Raising a lower bound with T1 and T2 operators, a few at a time: 6 electrons in 5 orbitals of uracil with its C3–H9 bond stretched to 1.70 Å

Uracil (C₄H₄N₂O₂, SMILES O=c1cc[nH]c(=O)[nH]1, with its heavy atoms numbered from the left), with its C3–H9 bond stretched from 1.08 to 1.70 Å. Bond lengths in Å: C3–C4 1.34. We keep 6 electrons in 5 delocalized RHF/6-31G orbitals, named by their main parts, and freeze the other 52. Filled in the mean field: 1 = p(N5) + π(C3–C4), 2 = σ(C3–H9), 3 = p(N5) − π(C3–C4). Empty: 4 = σ*(C3–H9), 5 = π*(C3–C4).

Let a_p and b_p remove an up and a down electron from orbital p, and E_pq = a_p†a_q + b_p†b_q. Then H = Σ h_pq E_pq + ½ Σ (pq|rs) (E_pq E_rs − δ_qr E_ps) is defined by these rounded integrals, with h_pq = h_qp and (pq|rs) = (qp|rs) = (rs|pq). Any others are set to zero. That can drop small repulsion integrals, apart from their mean field, which we add to h. With that and the rounding, this H is only a model of the active space. Energies are in millihartree.
h11 = −2062, h22 = −2038, h33 = −1978, h44 = −1695, h55 = −1762, h13 = 75, h15 = −5, h24 = −264, h35 = 78
(11|11) = 475, (11|22) = 201, (11|33) = 345, (11|44) = 203, (11|55) = 367, (22|22) = 525, (22|33) = 307, (22|44) = 524, (22|55) = 317, (33|33) = 377, (33|44) = 311, (33|55) = 393, (44|44) = 563, (44|55) = 322, (55|55) = 485
(12|12) = 2, (13|13) = 97, (14|14) = 2, (15|15) = 63, (23|23) = 15, (24|24) = 165, (25|25) = 15, (34|34) = 12, (35|35) = 103, (45|45) = 13
(11|13) = 80, (11|15) = 13, (11|24) = 44, (11|35) = 77, (22|13) = −68, (22|15) = 12, (22|24) = 15, (22|35) = −87, (33|13) = −25, (33|15) = 10, (33|24) = 87, (33|35) = −30, (44|13) = −69, (44|15) = 14, (44|24) = −4, (44|35) = −91, (55|13) = −60, (55|15) = −48, (55|24) = 93, (55|35) = 6
(12|14) = 2, (12|23) = −5, (12|25) = 5, (12|34) = −4, (12|45) = 4, (13|15) = 42, (13|24) = −26, (13|35) = 48, (14|23) = −4, (14|25) = 4, (14|34) = −4, (14|45) = 4, (15|24) = 10, (15|35) = −35, (23|25) = −14, (23|34) = 12, (23|45) = −12, (24|35) = −41, (25|34) = −12, (25|45) = 13, (34|45) = −12

E₀ is the lowest energy of this finite-basis H for 6 electrons with total spin 0. ⟨H⟩ is linear in the moments γ_pq = ⟨E_pq⟩ and Γ(pq|rs) = ⟨E_pq E_rs⟩ − δ_qr γ_ps, the spin-free one- and two-electron reduced density matrices (RDMs). As H is real, we can take the state to be real, with γ_pq = γ_qp and Γ(pq|rs) = Γ(rs|pq) = Γ(qp|sr). Minimizing ⟨H⟩ over all values of the moments that meet a chosen set of necessary conditions is a semidefinite program, and gives a lower bound (the variational 2-RDM method, or bootstrap).

Our operators are the excitations E_pq, the triplet excitations M_pq = √6 b_p†a_q, the singlet pairs S_pq = b_q a_p + b_p a_q, the triplet pairs T_pq = √6 a_q a_p, the hole pairs S† and T†, and c_p = √2 a_p and c†. The square roots only clear fractions. Averaging a state over all directions of its spin leaves γ and Γ unchanged, so we always do so, for trial states too. Then γ and Γ determine the averages of our operators' products, through ⟨a_p†a_q⟩ = γ_pq/2, ⟨a_p†b_r†b_s a_q⟩ = [2Γ(pq|rs) + Γ(ps|rq)]/6 and ⟨a_p†a_r†a_s a_q⟩ = [Γ(pq|rs) − Γ(ps|rq)]/6, and the same with a and b exchanged.

The N-representability conditions that we impose are:
- Sum rules, two for the number of electrons and one for the total spin: Σ γ_pp = 6, Σ_r Γ(pq|rr) = 5γ_pq and Σ_r Γ(pr|rq) = −γ_pq.
- The square O†O has ⟨O†O⟩ ≥ 0 for every real combination O of the operators in a chosen basis, so that their moment matrix ⟨A†B⟩ is positive semidefinite. It has a block for each type of operator, and the constant 1 counts as type E. Complete blocks give the P (S, T), Q (S†, T†) and G (E, M) conditions.

For a cubic operator O, the three-body terms cancel in the anticommutator {O†, O} = O†O + OO†, which we take as its square. So ⟨{O†, O}⟩ ≥ 0 is one more condition on the same moments (Erdahl). Cubic operators in the basis get blocks of their own, with entries ⟨{A†, B}⟩. The blocks Ec and Ma hold the products E_pq c_r (spin 1/2) and M_pq a_r (spin 3/2), and if complete they give the T2 condition. Sc and Ta hold S_pq c_r (spin 1/2) and T_pq a_r (spin 3/2), and give T1. Not all are independent, as S_pq c_r + S_qr c_p + S_rp c_q = 0.

This H is small enough to diagonalize, so we do that first. To make a trial state, we take the main kets of the exact lowest state, and optimize and round their amplitudes. This trial state, which we don't normalize, gives an upper bound. In its kets, pq creates the singlet pair a_p†b_q† + a_q†b_p†, and pp creates a_p†b_p†.
ψ = 500|11 22 33⟩ − 103|11 33 44⟩ − 68|11 22 55⟩ − 26|13 22 55⟩ − 26|22 33 55⟩ − 16|11 23 45⟩ + 16|11 44 55⟩ + 9|11 22 35⟩ + 6|13 44 55⟩ − 5|11 33 55⟩ + 5|12 33 45⟩ + 5|33 44 55⟩ − 4|11 22 44⟩ + 4|11 24 35⟩ − 3|15 22 33⟩ − 2|11 35 44⟩ − |13 22 44⟩ − |13 24 55⟩
Its energy is U ≈ −7654.977, and its correlation energy, counted from its first ket, is 60. The orbitals hold 1.99, 1.91, 1.95, 0.09 and 0.06 electrons. By the gap we mean U minus the lower bound, and by a gain or loss a rise or fall of the lower bound. We also use E₀ to judge our progress and decide when to stop.

We start with every linear and quadratic operator in the basis. The bound is then −7657.054.

At each step we look for single operators or small groups that would rule out the current minimizer, and shortlist them, mainly by cheap estimates that use ψ. We try each candidate by solving again, and keep the one that raises the bound most per operator. Those that we show or work through are picked afterwards: the winner, and a sample that favours large gains and violations. Choices are made before rounding, and ties or very near ties are broken arbitrarily. Gains, losses and computed bounds follow from the rounded gaps, so a very small gain or loss shows as zero. Moments, matrix entries, weights and other diagnostics are each rounded from unrounded values, so they can disagree in the last digits, or show as zero when small. Numbers are computed in floating point unless they are called proved. Proved bounds are rounded outwards, and the windows between them come from the printed numbers, as do percentages. By the minimizer we mean the optimal moments, taken near their analytic centre if they aren't unique.

The dual solution is a certificate: it writes ⟨H⟩ as the bound plus nonnegative terms, such as weighted squares. A term's slack is its value in ψ, so the slacks add up to the gap and show where the bound, or ψ, falls short. In a tight certificate, an operator's square can therefore have a large weight only if the operator nearly annihilates ψ. A certificate's split into squares isn't unique, so squares that we quote in different places can come from different splits. If a square averages to −v at the minimizer, forcing it up to zero should raise the bound by about kv²/2, where k is its stiffness. A new operator often gains more than that, since it allows other squares too. One extra solve gives the stiffness of every square: 1/k = gᵀ(∇²Φ)⁻¹g, where g is the gradient of that average with respect to the independent moments, and Φ = −μ Σ log det is the interior-point solver's barrier, summed over the blocks and scalar inequalities, at the central path's point with μ = gap/200.

Step 1. The gap is 2.077. We try 22 candidates, and show 10.
Slack in each block or other part of the certificate, leaving out any that rounds to zero: E 1.18, M 0.21, S 0.06, S† 0.25, T† 0.38.
Terms with most slack, taking at most one from each block: the square of E32 + 0.75 E45 − 0.72 E54 − 0.55 E23 + … with weight 19 has 0.7; the square of T24† − 0.12 T35† + 0.07 T15† + … with weight 56 has 0.33.
The off-diagonal moments that lower the minimizer's energy most, relative to ψ, are Γ(35|35) = −0.279 (−0.265 in ψ; coefficient 103 in ⟨H⟩, counting every term with this moment), Γ(24|33) = −0.006 (0.002 in ψ; coefficient 174 in ⟨H⟩) and Γ(24|35) = 0.109 (0.092 in ψ; coefficient −82 in ⟨H⟩).
add | lowest eigenvector of the enlarged matrix | eigenvalue −v | eigenvector's square in ψ | k | kv²/2 | gain
E12c4, E32c4, E54c4 | 0.8 E32c4 − 0.4 E12c4 − 0.4 E54c4 | −0.015 | 0.0013 | 3700 | 0.42 | 0.734
E32c2, E54c2 | 0.9 E54c2 − 0.4 E32c2 | −0.014 | 0.0021 | 3200 | 0.31 | 0.579
E32c4, E54c4 | 0.9 E32c4 − 0.4 E54c4 | −0.012 | 0.0024 | 4400 | 0.32 | 0.565
E34c2 | E34c2 | −0.0036 | 0.0031 | 9300 | 0.060 | 0.068
E52c4 | E52c4 | −0.0036 | 0.0032 | 10000 | 0.065 | 0.071
M42a4, M52a5, M53a4 | 0.7 M42a4 − 0.6 M52a5 + 0.3 M53a4 | −0.022 | 0.0030 | 970 | 0.23 | 0.600
M42a5, M52a4, M53a5 | 0.9 M53a5 + 0.4 M52a4 + 0.2 M42a5 | −0.014 | 0.0021 | 11000 | 1.1 | 0.945
S25c4 | S25c4 | −0.0032 | 0.0025 | 8300 | 0.042 | 0.044
S34c2 | S34c2 | −0.0034 | 0.0025 | 6100 | 0.035 | 0.044
S44c3, S45c2 | S45c2 − 0.2 S44c3 | −0.016 | 0.0018 | 2100 | 0.27 | 0.548
We keep M42a5, M52a4 and M53a5.

Step 2. The gap is 1.132. We try 27 candidates, and show 10.
Terms with most slack: the square of E24 − 0.48 E44 − 0.47 E22 + 0.81 + … with weight 217 has 0.29; the square of M53a5 + 0.22 M52a4 + 0.21 M42a5 with weight 92 has 0.24.
The minimizer has Γ(44|55) = 0.015 (0.011 in ψ) and Γ(25|45) = −0.0012 (0.0000 in ψ; coefficient 26 in ⟨H⟩). For A = M52a4, B = M44a5 and C = M42a5,
⟨{A†, A}⟩ = 3γ55 + Γ(22|44) − 2Γ(22|55) − Γ(24|42) − Γ(25|52) − 2Γ(44|55) − Γ(45|54) = 0.0025
⟨{A†, B}⟩ = 3Γ(25|45) = −0.0035, ⟨{B†, B}⟩ = 3γ44 − 3Γ(44|44) − Γ(44|55) − 2Γ(45|54) = 0.0021
⟨{A†, C}⟩ = −3Γ(45|45) = −0.031, ⟨{B†, C}⟩ = −3Γ(24|44) + Γ(24|55) − Γ(25|54) = −0.004, ⟨{C†, C}⟩ = 3γ44 − 2Γ(22|44) + Γ(22|55) − Γ(24|42) − Γ(25|52) − 2Γ(44|55) − Γ(45|54) = 0.39
So O = A + 0.8B + 0.1C has ⟨{O†, O}⟩ = −0.0047, against 0.0018 in ψ.
Adding M44a5 would give the enlarged matrix the lowest eigenvalue −0.0043, whose eigenvector's square has stiffness 1800, which suggests a gain of 0.017. It gains 0.036.
Other candidates:
add | eigenvector | −v | in ψ | k | kv²/2 | gain
M11a3 | 0.9 M53a5 − 0.4 M11a3 + 0.2 M42a5 + … | −0.00053 | 0.0020 | 76000 | 0.011 | 0.024
M22a3 | 0.8 M22a3 + 0.5 M52a4 + 0.3 M53a5 + 0.06 M42a5 | −0.0042 | 0.00092 | 3400 | 0.030 | 0.030
M32a4 | 0.7 M52a4 + 0.6 M32a4 + 0.4 M53a5 + 0.1 M42a5 | −0.00066 | 0.0017 | 22000 | 0.005 | 0.007
M33a5 | M53a5 + 0.2 M42a5 − 0.2 M33a5 + … | −0.00079 | 0.0022 | 54000 | 0.017 | 0.038
M51a3 | M53a5 + 0.2 M42a5 − 0.013 M51a3 + … | −0.0010 | 0.0024 | 52000 | 0.026 | 0.046
M51a5 | 0.9 M53a5 − 0.4 M51a5 + 0.2 M42a5 + 0.07 M52a4 | −0.0034 | 0.0012 | 27000 | 0.16 | 0.223
S24c5, S44c3 | S24c5 + 0.2 S44c3 | −0.0025 | 0.0011 | 15000 | 0.047 | 0.050
S25c4 | S25c4 | −0.00047 | 0.0025 | 5400 | 0.001 | 0.001
S35c4, S44c2 | 0.9 S44c2 + 0.4 S35c4 | −0.0064 | 0.00076 | 1900 | 0.039 | 0.032
We keep M51a5, which takes two electrons from p(N5) + π(C3–C4) and π*(C3–C4) and puts one into π*(C3–C4). The new certificate has M51a5 in the square of M53a5 − 0.28 M51a5 + 0.2 M42a5 + 0.04 M52a4, with weight 94, and its cross terms with M51a5 supply 10 of the coefficient 20 of Γ(15|42) in ⟨H⟩.

Step 3. The gap is 0.909. We try 30 candidates, and show 7.
(a) The minimizer has γ44 = 0.091 (0.087 in ψ). For A = S44c2,
⟨{A†, A}⟩ = 8 − 4γ22 − 8γ44 + 4Γ(22|44) + 4Γ(44|44) = −0.0048
So O = A has ⟨{O†, O}⟩ = −0.0048, against 0.0013 in ψ.
Adding S44c2 would give eigenvalue −0.0048 and stiffness 1400, so we expect 0.016. It gains 0.013.
(b) The minimizer has Γ(23|45) = 0.0050 (0.0025 in ψ; coefficient −24 in ⟨H⟩). For A = M22a3 and B = M52a4,
⟨{A†, A}⟩ = 3γ22 − 3Γ(22|22) − Γ(22|33) − 2Γ(23|32) = −0.0014
⟨{A†, B}⟩ = −Γ(23|45) − 2Γ(25|43) = −0.0041, ⟨{B†, B}⟩ = 3γ55 + Γ(22|44) − 2Γ(22|55) − Γ(24|42) − Γ(25|52) − 2Γ(44|55) − Γ(45|54) = 0.002
So O = A + 0.6B has ⟨{O†, O}⟩ = −0.0056, against 0.0013 in ψ.
Adding M22a3 would give eigenvalue −0.0044 and stiffness 3500, so we expect 0.034. It gains 0.057.
Gains from other candidates: M22a5 and M23a4 → 0.091; M43a4 → 0.038; S33c2 and S44c2 → 0.038; S35c4 and S44c2 → 0.049; S44c2 and S55c2 → 0.030.
We keep M22a3, which takes two electrons from σ(C3–H9) and p(N5) − π(C3–C4) and puts one into σ(C3–H9). The new certificate has M22a3 in the square of M22a3 − 0.31 M53a5 + 0.22 M52a4 + 0.17 M51a5 + …, with weight 29, and its cross terms with M22a3 supply −13 of the coefficient −24 of Γ(23|45) in ⟨H⟩.

Step 4. The gap is 0.852. We try 25 candidates, and show 11.
(a) The minimizer has Γ(44|55) = 0.0141 (0.0107 in ψ). For A = M52a4, B = M53a5, C = M51a5 and D = M41a4,
⟨{A†, A}⟩ = 3γ55 + Γ(22|44) − 2Γ(22|55) − Γ(24|42) − Γ(25|52) − 2Γ(44|55) − Γ(45|54) = 0.00261
⟨{A†, B}⟩ = Γ(23|45) − Γ(25|43) = 0.00566, ⟨{B†, B}⟩ = 3γ55 − Γ(33|55) − 2Γ(35|53) − 3Γ(55|55) = 0.0134
⟨{A†, C}⟩ = Γ(12|54) − Γ(14|52) = −0.00181, ⟨{B†, C}⟩ = −Γ(13|55) − 2Γ(15|53) = 0.00046, ⟨{C†, C}⟩ = 3γ55 − Γ(11|55) − 2Γ(15|51) − 3Γ(55|55) = 0.0179
⟨{A†, D}⟩ = −2Γ(12|54) − Γ(14|52) = 0.00098, ⟨{B†, D}⟩ = 0, ⟨{C†, D}⟩ = −Γ(44|55) − 2Γ(45|54) = −0.0173, ⟨{D†, D}⟩ = 3γ44 − Γ(11|44) − 2Γ(14|41) − 3Γ(44|44) = 0.0202
So O = A − 0.4B + 0.3C + 0.2D has ⟨{O†, O}⟩ = −0.00024, against 0.00036 in ψ.
Adding M41a4 would give eigenvalue −0.00019 and stiffness 65000, so we expect 0.001. It gains 0.004.
(b) The minimizer has Γ(23|23) = 0.013 (0.006 in ψ; coefficient 15 in ⟨H⟩). For A = M22a5, B = M32a4 and C = M23a4,
⟨{A†, A}⟩ = 3γ22 − 3Γ(22|22) − Γ(22|55) − 2Γ(25|52) = 0.020
⟨{A†, B}⟩ = −2Γ(23|45) − Γ(25|43) = −0.0075, ⟨{B†, B}⟩ = 3γ33 − 2Γ(22|33) + Γ(22|44) − Γ(23|32) − Γ(24|42) − 2Γ(33|44) − Γ(34|43) = 0.001
⟨{A†, C}⟩ = Γ(23|54) − Γ(24|53) = 0.090, ⟨{B†, C}⟩ = −3Γ(23|23) = −0.038, ⟨{C†, C}⟩ = 3γ22 − 2Γ(22|33) − 2Γ(22|44) − Γ(23|32) − Γ(24|42) + Γ(33|44) − Γ(34|43) = 0.357
So O = A − B − 0.4C has ⟨{O†, O}⟩ = −0.0093, against 0.0094 in ψ.
Adding M22a5, M23a4 and M32a4 would give eigenvalue −0.0061 and stiffness 6000, so we expect 0.11. They gain 0.141, and separately they gain 0.010, 0.001 and 0.012.
Gains from other candidates: M12a4 → 0.006; M13a5 → 0.012; M21a2 → 0.026; M23a4 and M32a4 → 0.055; M24a5 → 0.023; M32a4 → 0.012; M43a4 → 0.025; M44a5 → 0.020; S33c2 and S44c2 → 0.014.
We keep M22a5, M23a4 and M32a4.

Step 5. The gap is 0.711. We try 23 candidates, and show 8.
Terms with most slack: the square of E24 − 0.35 E44 − 0.34 E22 + 0.42 + … with weight 190 has 0.22; the square of M52a4 − 0.83 M22a5 + 0.66 M53a5 + 0.63 M32a4 + … with weight 24 has 0.08.
(a) The minimizer has Γ(25|54) = −0.0009 (0.0012 in ψ; coefficient 26 in ⟨H⟩) and Γ(24|53) = −0.037 (−0.031 in ψ; coefficient −82 in ⟨H⟩). For A = M54a5, B = M52a5 and C = M53a4,
⟨{A†, A}⟩ = 3γ55 − Γ(44|55) − 2Γ(45|54) − 3Γ(55|55) = 0.0024
⟨{A†, B}⟩ = −Γ(24|55) − 2Γ(25|54) = −0.0004, ⟨{B†, B}⟩ = 3γ55 − Γ(22|55) − 2Γ(25|52) − 3Γ(55|55) = 0.024
⟨{A†, C}⟩ = Γ(34|45) − Γ(35|44) + 3Γ(35|55) = −0.024, ⟨{B†, C}⟩ = Γ(23|54) − Γ(24|53) = 0.089, ⟨{C†, C}⟩ = 3γ55 + Γ(33|44) − 2Γ(33|55) − Γ(34|43) − Γ(35|53) − 2Γ(44|55) − Γ(45|54) = 0.36
So O = A − 0.9B + 0.3C has ⟨{O†, O}⟩ = −0.0075, against 0.0047 in ψ.
Adding M52a5, M53a4 and M54a5 would give eigenvalue −0.0040 and stiffness 3900, so we expect 0.031. They gain 0.030, though none of them helps alone.
(b) The minimizer has Γ(33|44) = 0.169 (0.164 in ψ). For A = M32a4, B = M12a4 and C = M23a4,
⟨{A†, A}⟩ = 3γ33 − 2Γ(22|33) + Γ(22|44) − Γ(23|32) − Γ(24|42) − 2Γ(33|44) − Γ(34|43) = 0.0022
⟨{A†, B}⟩ = 3γ13 − Γ(12|23) − 2Γ(13|22) − 2Γ(13|44) − Γ(14|43) = 0.0019, ⟨{B†, B}⟩ = 3γ11 − 2Γ(11|22) − 2Γ(11|44) − Γ(12|21) − Γ(14|41) + Γ(22|44) − Γ(24|42) = 0.0049
⟨{A†, C}⟩ = −3Γ(23|23) = −0.0273, ⟨{B†, C}⟩ = −3Γ(12|32) = 0.011, ⟨{C†, C}⟩ = 3γ22 − 2Γ(22|33) − 2Γ(22|44) − Γ(23|32) − Γ(24|42) + Γ(33|44) − Γ(34|43) = 0.37
So O = A − 0.5B + 0.1C has ⟨{O†, O}⟩ = −0.0013, against 0.0011 in ψ.
Adding M12a4 would give eigenvalue −0.0020 and stiffness 19000, so we expect 0.038. It gains 0.068.
(c) The minimizer has γ44 = 0.0896 (0.0870 in ψ) and Γ(25|52) = −0.0562 (−0.0542 in ψ; coefficient 15 in ⟨H⟩). For A = S25c4 and B = S45c2,
⟨{A†, A}⟩ = 4 − 2γ22 − 2γ44 − 2γ55 + Γ(22|44) + 2Γ(22|55) + 2Γ(25|52) + Γ(44|55) = 0.00184
⟨{A†, B}⟩ = −2 + γ22 + γ44 + γ55 − Γ(22|55) + Γ(24|42) − Γ(25|52) − Γ(44|55) − Γ(45|54) = −0.0076, ⟨{B†, B}⟩ = 4 − 2γ22 − 2γ44 − 2γ55 + Γ(22|44) + Γ(22|55) + 2Γ(44|55) + 2Γ(45|54) = 0.0236
So O = A + 0.3B has ⟨{O†, O}⟩ = −0.00060, against 0.00011 in ψ.
Adding S25c4 and S45c2 would give eigenvalue −0.00053 and stiffness 87000, so we expect 0.012. They gain 0.014, though neither helps alone.
Gains from other candidates: M11a3 → 0.013; M13a5 → 0.025; M41a2 → 0.030; M42a3 → 0.020; M43a4 → 0.013.
We keep M12a4, which takes two electrons from σ(C3–H9) and σ*(C3–H9) and puts one into p(N5) + π(C3–C4). Since M12a4 puts an electron into the nearly full p(N5) + π(C3–C4), and its adjoint puts an electron into the nearly full σ(C3–H9), both nearly annihilate ψ, and its square averages to only 0.0063 there. The new certificate has M12a4 in the square of M52a4 + 0.62 M32a4 − 0.27 M12a4 + 0.07 M42a5 + …, with weight 60, and its cross terms with M12a4 supply 6.3 of the coefficient 8 of Γ(14|54) in ⟨H⟩.

Step 6. The gap is 0.643. We try 24 candidates, and show 4.
Slack by part: E 0.34, M 0.05, S 0.03, S† 0.08, Ma 0.14.
Gains from some candidates: M21a4 → 0.026; M33a5 → 0.006; M42a3 → 0.023; S24c5 and S45c2 → 0.003.
A larger group can help where its members can't. So when progress is slow, we may also add many of a block's operators at once, and repeatedly drop those that the certificate needs least. Of the groups along the way that are small enough for one step (never over 14) and keep over 15% of the gain that the pruning starts with, we take the one that gains most per operator. Blocks that are hardly violated or lack fewer than four operators are left out. A dash means that the operators added gain too little to be worth pruning, or that pruning left no such group. In block Ec the pruning starts from only 64 of the missing operators.
block | lowest eigenvalue if complete | missing operators | gain from all | group left by pruning | its gain | per operator
Ec | −0.0060 | 125 | 0.553 | – | – | –
Ma | −0.010 | 41 | 0.376 | M13a5, M41a2, M42a3 | 0.063 | 0.021
Sc | −0.0090 | 50 | 0.322 | S11c3, S22c4, S25c4, S33c4, S44c1, S44c2, S44c3, S45c3, S55c1, S55c3 | 0.054 | 0.0054
We keep M21a4, which takes two electrons from p(N5) + π(C3–C4) and σ*(C3–H9) and puts one into σ(C3–H9).

Step 7. The gap is 0.617. We try 23 candidates, and show 7.
add | eigenvector | −v | in ψ | k | kv²/2 | gain
M11a3 | 0.7 M22a3 + 0.4 M11a3 − 0.4 M32a4 + 0.2 M22a5 + … | −0.00050 | 0.00036 | 58000 | 0.007 | 0.012
M21a2 | 0.8 M22a3 − 0.4 M32a4 + 0.3 M53a5 + 0.2 M21a2 + … | −0.00089 | 0.00015 | 47000 | 0.019 | 0.024
M41a2 | 0.7 M53a5 + 0.4 M52a4 + 0.4 M22a3 − 0.015 M41a2 + … | −0.00012 | 0.00063 | 390000 | 0.003 | 0.006
M42a3 | 0.8 M22a5 + 0.4 M53a5 + 0.2 M52a4 − 0.017 M42a3 + … | −0.00047 | 0.00045 | 240000 | 0.027 | 0.017
M44a5 | 0.8 M44a5 + 0.4 M53a5 + 0.2 M22a5 − 0.2 M32a4 + … | −0.0011 | 0.00022 | 10000 | 0.006 | 0.013
M52a5, M53a4, M54a5 | 0.7 M54a5 − 0.6 M52a5 + 0.2 M53a4 | −0.0034 | 0.0022 | 4100 | 0.024 | 0.023
S22c5, S34c2 | S34c2 + 0.06 S22c5 | −0.00080 | 0.00050 | 7100 | 0.002 | 0.003
We keep M21a2, which takes two electrons from p(N5) + π(C3–C4) and σ(C3–H9) and puts one into σ(C3–H9).

Step 8. The gap is 0.593. We try 23 candidates, and show 6.
add | eigenvector | −v | in ψ | k | kv²/2 | gain
M13a5, M31a5, M33a5, M42a3 | 0.5 M22a5 − 0.5 M33a5 + 0.4 M13a5 + 0.3 M31a5 + … | −0.0026 | 0.00022 | 9700 | 0.033 | 0.083
M13a5, M42a3 | 0.8 M22a5 + 0.4 M53a5 − 0.3 M23a4 + 0.2 M22a3 + … | −0.0010 | 0.00058 | 89000 | 0.045 | 0.036
M42a4, M52a5, M53a4, M54a5 | 0.7 M54a5 + 0.5 M42a4 − 0.5 M52a5 + 0.2 M53a4 | −0.0052 | 0.0027 | 2400 | 0.032 | 0.026
M43a4 | 0.5 M32a4 − 0.5 M43a4 − 0.4 M22a5 − 0.4 M22a3 + … | −0.00025 | 0.00076 | 34000 | 0.001 | 0.004
M52a5, M53a4, M54a5 | 0.7 M54a5 − 0.7 M52a5 + 0.2 M53a4 | −0.0038 | 0.0023 | 4000 | 0.029 | 0.024
S22c4, S33c4, S35c4, S44c2 | 0.7 S22c4 + 0.6 S44c2 + 0.3 S35c4 − 0.07 S33c4 | −0.0025 | 0.00073 | 8100 | 0.025 | 0.032
We keep M13a5, M31a5, M33a5 and M42a3.

Step 9. The gap is 0.510. We try 21 candidates, and show 7.
Terms with most slack: the square of E24 − 0.56 E35 − 0.32 E22 − 0.31 E44 + … with weight 136 has 0.17; the square of S23† − 0.16 S14† − 0.09 S34† − 0.08 S45† + … with weight 38 has 0.07.
add | eigenvector | −v | in ψ | k | kv²/2 | gain
M11a5 | 0.7 M22a5 + 0.5 M11a5 + 0.4 M13a5 + 0.3 M31a5 + … | −0.00020 | 0.00013 | 68000 | 0.001 | 0.003
M41a2 | 0.5 M21a4 + 0.5 M33a5 − 0.4 M22a5 − 0.1 M41a2 + … | −0.0014 | 0.0010 | 6500 | 0.006 | 0.014
M41a4 | 0.6 M22a5 − 0.4 M53a5 − 0.4 M41a4 − 0.3 M32a4 + … | −0.00026 | 0.00034 | 45000 | 0.002 | 0.006
M43a4 | 0.6 M43a4 + 0.4 M53a5 − 0.4 M13a5 − 0.3 M22a5 + … | −0.00037 | 0.00025 | 44000 | 0.003 | 0.004
M51a3 | 0.7 M33a5 − 0.4 M22a5 + 0.3 M31a5 − 0.09 M51a3 + … | −0.00053 | 0.00055 | 18000 | 0.003 | 0.005
M52a5, M53a4, M54a5 | 0.7 M54a5 − 0.6 M52a5 + 0.2 M53a4 | −0.0035 | 0.0022 | 4300 | 0.026 | 0.023
S22c4, S33c4, S44c2 | 0.8 S22c4 + 0.6 S44c2 − 0.05 S33c4 | −0.0010 | 0.00064 | 27000 | 0.014 | 0.012
We keep M41a2, which takes two electrons from p(N5) + π(C3–C4) and σ(C3–H9) and puts one into σ*(C3–H9).

Step 10. The gap is 0.496. We try 22 candidates, and show 7.
add | eigenvector | −v | in ψ | k | kv²/2 | gain
M11a5 | 0.6 M22a5 + 0.6 M11a5 − 0.3 M23a4 + 0.3 M31a5 + … | −0.00036 | 0.00033 | 85000 | 0.006 | 0.010
M41a4 | 0.5 M32a4 + 0.4 M22a3 − 0.4 M22a5 + 0.3 M41a4 + … | −0.00015 | 0.00031 | 100000 | 0.001 | 0.004
M41a4, M44a5, M51a3 | 0.5 M44a5 − 0.5 M31a5 + 0.4 M21a4 − 0.3 M22a5 + … | −0.00095 | 0.00053 | 35000 | 0.016 | 0.042
M42a4, M53a4, M54a5 | 0.7 M54a5 + 0.7 M42a4 + 0.2 M53a4 | −0.0024 | 0.0020 | 5200 | 0.015 | 0.014
M43a4 | 0.6 M43a4 − 0.5 M13a5 + 0.4 M53a5 − 0.3 M31a5 + … | −0.00057 | 0.00049 | 40000 | 0.006 | 0.011
M52a5, M53a4, M54a5 | 0.8 M54a5 − 0.6 M52a5 + 0.2 M53a4 | −0.0032 | 0.0022 | 4400 | 0.023 | 0.022
S22c4, S33c4, S44c2 | 0.8 S22c4 + 0.6 S44c2 − 0.05 S33c4 | −0.00092 | 0.00060 | 31000 | 0.013 | 0.015
We keep M41a4, M44a5 and M51a3. To see why M31a5 and M51a3 go together, note that M31a5|11 22 55⟩ = −M51a3|11 22 33⟩. These kets have amplitudes −68 and 500 in ψ, so they cancel in M31a5 − 0.14 M51a3. Its square averages to 0.0065 in ψ, against 0.11 for M31a5 alone.

Step 11. The gap is 0.454. We try 18 candidates, and show 6.
add | eigenvector | −v | in ψ | k | kv²/2 | gain
M11a3 | 0.6 M11a3 − 0.4 M13a5 − 0.3 M21a4 + 0.3 M22a3 + … | −0.00033 | 0.00056 | 75000 | 0.004 | 0.014
M42a4, M53a4, M54a5 | 0.7 M54a5 + 0.7 M42a4 + 0.2 M53a4 | −0.0021 | 0.0020 | 5700 | 0.013 | 0.012
M43a4 | 0.5 M43a4 − 0.4 M13a5 − 0.3 M31a5 + 0.3 M53a5 + … | −0.00031 | 0.00059 | 110000 | 0.005 | 0.014
M52a5, M53a4, M54a5 | 0.8 M54a5 − 0.6 M52a5 + 0.2 M53a4 | −0.0029 | 0.0022 | 5100 | 0.021 | 0.021
S22c4, S44c2, S55c2 | 0.9 S44c2 + 0.5 S22c4 − 0.05 S55c2 | −0.0017 | 0.00044 | 40000 | 0.058 | 0.056
S44c2, S55c2 | S44c2 − 0.06 S55c2 | −0.00013 | 0.00015 | 41000 | <0.001 | 0.001
We keep S22c4, S44c2 and S55c2.

Step 12. The gap is 0.398. We try 25 candidates, and show 8.
The minimizer has γ24 = −0.004 (0.002 in ψ; coefficient −528 in ⟨H⟩) and Γ(24|44) = 0.0013 (−0.0004 in ψ; coefficient −8 in ⟨H⟩). For A = S22c4, B = S44c2, C = S33c4 and D = S55c2,
⟨{A†, A}⟩ = 8 − 8γ22 − 4γ44 + 4Γ(22|22) + 4Γ(22|44) = 0.00219
⟨{A†, B}⟩ = 4γ24 − 4Γ(22|24) − 4Γ(24|44) = −0.00102, ⟨{B†, B}⟩ = 8 − 4γ22 − 8γ44 + 4Γ(22|44) + 4Γ(44|44) = 0.00214
⟨{A†, C}⟩ = 4Γ(23|23) = 0.0280, ⟨{B†, C}⟩ = −4Γ(23|43) = 0.0001, ⟨{C†, C}⟩ = 8 − 8γ33 − 4γ44 + 4Γ(33|33) + 4Γ(33|44) = 0.47
⟨{A†, D}⟩ = −4Γ(25|45) = 0.0000, ⟨{B†, D}⟩ = 4Γ(45|45) = 0.0297, ⟨{C†, D}⟩ = 0, ⟨{D†, D}⟩ = 8 − 4γ22 − 8γ55 + 4Γ(22|55) + 4Γ(55|55) = 0.53
So O = A + B − 0.06C − 0.06D has ⟨{O†, O}⟩ = −0.0010, against 0.00036 in ψ.
Adding S33c4 would give eigenvalue −0.00053 and stiffness 120000, so we expect 0.017. It gains 0.019.
Gains from other candidates: M24a5 → 0.002; M43a4 → 0.014; S13c4 → 0.004; S23c5 → 0.004; S25c3 → 0.004; S33c2 → 0.004; S33c4 and S35c4 → 0.023.
We keep S33c4, which takes three electrons from p(N5) − π(C3–C4) and σ*(C3–H9). The new certificate has S33c4 in the square of S44c2 + 0.73 S22c4 − 0.05 S55c2 − 0.04 S33c4, with weight 33, and its cross terms with S33c4 supply 10 of the coefficient 24 of Γ(23|43) in ⟨H⟩.

In tables, O combines the new operators, and perhaps some already in the basis, so that its square has a negative average at the minimizer.

Steps 13 to 17, showing only what we keep:
step | gap | add | O | ⟨{O†, O}⟩ | in ψ | gain
13 | 0.379 | M11a3 | (no short one found with round coefficients and a sizeable violation) | – | – | 0.014
14 | 0.365 | M34a5, M52a5, M53a4, M54a5 | M54a5 − 0.9 M52a5 + 0.2 M53a4 − 0.02 M34a5 | −0.0047 | 0.0015 | 0.035
15 | 0.330 | M51a4 | M54a5 − 0.8 M52a5 + 0.2 M53a4 − 0.06 M51a4 − 0.02 M34a5 | −0.00076 | 0.00079 | 0.012
16 | 0.318 | M12a5 | M54a5 − 0.9 M52a5 + 0.2 M53a4 − 0.06 M51a4 − 0.04 M12a5 − 0.025 M34a5 | −0.00036 | 0.00085 | 0.005
17 | 0.313 | M13a4, M31a4, M32a5, M33a4 | (no short one found with round coefficients and a sizeable violation) | – | – | 0.017

Step 18. The gap is 0.296. We try 43 candidates, and show 6.
Slack by part: E 0.094, M 0.006, S 0.012, S† 0.113, T† 0.008, Ma 0.058, Sc 0.005.
Terms with most slack: the square of E35 − 0.89 E24 − 0.26 E33 + 0.95 + … with weight 90 has 0.09; the square of S23† + 0.1 S12† − 0.07 S45† − 0.05 S14† + … with weight 54 has 0.08.
Gains from some candidates: M14a5 → 0.003; M14a5 and M43a5 → 0.006; M23a5, M41a5 and M43a5 → 0.007; M52a3 → 0.003; S15c2, S33c2 and S35c2 → 0.010; S33c2 → 0.003.
We again add many operators at once and prune them. In block Ec the pruning starts from only 64 of the missing operators.
block | lowest eigenvalue if complete | missing operators | gain from all | group left by pruning | its gain | per operator
Ec | −0.0017 | 125 | 0.206 | – | – | –
Ma | −0.0011 | 20 | 0.033 | M14a5, M22a4, M42a4, M51a2, M52a3 | 0.020 | 0.0040
Sc | −0.0013 | 46 | 0.041 | S11c3, S22c1, S33c1, S55c1, S55c3 | 0.012 | 0.0024
We keep M14a5, M22a4, M42a4, M51a2 and M52a3.

At steps 9, 14 and 16 we also tried adding many operators at once and pruning them, but got no better small group. With 39 operators added, the bound is −7655.253 and the gap is 0.276. We stop here, after trying two more steps and undoing them, because they gain little per operator. The first one's best candidate, M41a3, would gain only 0.002. Adding many operators at once and pruning them gives no better small group.

To judge what completing one block would gain, we can add up kv²/2 over the negative eigenvectors that it would have at the last minimizer:
block | lowest eigenvalue | Σ kv²/2 | gain
Ec | −0.0018 | 0.19 | 0.186
Ma | −0.0013 | 0.009 | 0.013
Sc | −0.0016 | 0.037 | 0.028
Ta | 0 | 0 | 0.000
Completing every cubic block would leave a gap of 0.089.

To see which of the first 17 choices still matter, we take each out of the final basis in turn:
operators | gain when added | loss if removed now
M42a5, M52a4, M53a5 | 0.945 | 0.086
M51a5 | 0.223 | 0.017
M22a3 | 0.057 | 0.023
M22a5, M23a4, M32a4 | 0.141 | 0.046
M12a4 | 0.068 | 0.014
M21a4 | 0.026 | 0.030
M21a2 | 0.024 | 0.009
M13a5, M31a5, M33a5, M42a3 | 0.083 | 0.044
M41a2 | 0.014 | 0.036
M41a4, M44a5, M51a3 | 0.042 | 0.037
S22c4, S44c2, S55c2 | 0.056 | 0.004
S33c4 | 0.019 | 0.002
M11a3 | 0.014 | 0.017
M34a5, M52a5, M53a4, M54a5 | 0.035 | 0.084
M51a4 | 0.012 | 0.005
M12a5 | 0.005 | 0.017
M13a4, M31a4, M32a5, M33a4 | 0.017 | 0.024

Call an orbital full if it holds over 1.5 electrons in ψ, empty if under 0.5, and otherwise half-full. This is what the bound loses when a whole class of operators is taken out of the basis, leaving aside the constant and any linear operators:
block | takes electrons from | puts them into | operators | loss
Ma | full, full | full | 3 | 0.033
Ma | empty, full | full | 14 | 0.224
Ma | empty, empty | full | 2 | 0.020
Ma | full, full | empty | 5 | 0.056
Ma | empty, full | empty | 9 | 0.204
Ma | empty, empty | empty | 2 | 0.007
Sc | empty, full, full | – | 2 | 0.003
Sc | empty, empty, full | – | 2 | 0.004

The sum-of-squares certificate for the conditions that we chose, rounded to rational numbers and verified in exact arithmetic, proves E₀ ≥ −7655.254. These are some of its main squares:
weight | operator | slack
141 | S22† + 0.21 S44† + 0.1 S33† + 0.06 S15† + … | 0.019
69 | M11a3 + 0.51 M22a3 − 0.47 M31a5 − 0.34 M52a4 + … | 0.014
49 | M22a5 + 0.73 M33a5 − 0.32 M53a5 + 0.31 M22a3 + … | 0.013
45 | M33a4 − 0.62 M13a4 − 0.57 M31a4 − 0.39 M54a5 + … | 0.008
39 | M22a3 + 0.99 M52a4 + 0.34 M44a5 + 0.27 M21a2 + … | 0.009
12 | M32a4 + 0.65 M53a5 + 0.5 M44a5 + 0.48 M41a4 + … | 0.008
Note that S22†|11 33 44⟩ = S44†|11 22 33⟩. These kets have amplitudes −103 and 500 in ψ, so they cancel in S22† + 0.21 S44†. Its square averages to 0.0005 in ψ, against 0.16 for S22† alone.
Since M32a4 puts an electron into the nearly full p(N5) − π(C3–C4), and its adjoint puts an electron into the nearly full σ(C3–H9), both nearly annihilate ψ, and its square averages to only 0.0015 there.

With the trial state, we have proved −7655.254 ≤ E₀ ≤ −7654.976, a window of 0.278, or 0.46% of ψ's correlation energy. Our earlier diagonalization gave E₀ ≈ −7655.022, so the lower bound is off by 0.232 and the upper by 0.046.